Temple's inequality by Wick ordering in two dimensions

A particle in two dimensions has H = −∇² + V with V = y⁴ + 4x² − xy/10 (ħ²/2m = 1). E₀ is its lowest energy. Enclose E₀ from the mean and variance of H in a Gaussian.

Bounds are rounded outwards (lower ones down, upper ones up), and energy variances are rounded up. Gaps and percentages come from the rounded numbers as printed.

The ground state is unchanged by every reversal of coordinates that keeps V; let E₁ be the next such level. With V₀ = 9x²/4 + 9y²/4,
  V − V₀ = (y² − 31/24)² + (7/4)(x − y/35)² + 697y²/2100 − 961/576
V₀'s first such excited state is the one that grows as x² times its Gaussian, at 3/2 + 3/2 + 3 + 3 = 9, so E₁ ≥ 9 − 961/576 > 73/10 = ρ. If E₁ ≥ ρ, then (H − E₀)(H − ρ) ≥ 0, so a state of mean energy η < ρ and variance σ² gives Temple's bounds η − σ²/(ρ − η) ≤ E₀ ≤ η.

If a Gaussian φ² gives x the variance α, the Wick powers :x²: = x² − α, :x³: = x³ − 3αx and :x⁴: = x⁴ − 6αx² + 3α² are orthogonal, with ⟨(:xⁿ:)²⟩ = n!αⁿ. Mixed powers are their products. In them, the constant term of Hφ/φ is η and the rest gives σ².

Take φ = e^(−x² − y²), with variances (1/4, 1/4). Then
  Hφ/φ = y⁴ − xy/10 − 4y² + 4
    = :y⁴: − (1/10):xy: − (5/2):y²: + 51/16
  σ² = (3/32) + (1/10)²(1/16) + (5/2)²(1/8) ≤ 0.876
with 89% of that from :y²:. So η = 51/16 and E₀ ≥ 51/16 − 0.876/(73/10 − 51/16) > 2.974.

Take φ = e^(−x² − 3y²/4), with variances (1/4, 1/3). Then
  Hφ/φ = y⁴ − xy/10 − 9y²/4 + 7/2
    = :y⁴: − (1/10):xy: − (1/4):y²: + 37/12
  σ² = (8/27) + (1/10)²(1/12) + (1/4)²(2/9) ≤ 0.312
with 95% of that from :y⁴:. So η = 37/12 and E₀ ≥ 37/12 − 0.312/(73/10 − 37/12) > 3.009.

So 3.009 ≤ E₀ ≤ 3.084, a gap of 2.5% of the zero-point energy. Numerically (uncertified) E₀ ≈ 3.0602. On the same scale the lower bounds 2.974 and 3.009 miss it by 2.8% and 1.7%, and the upper bounds 3.188 and 3.084 by 4.2% and 0.78%.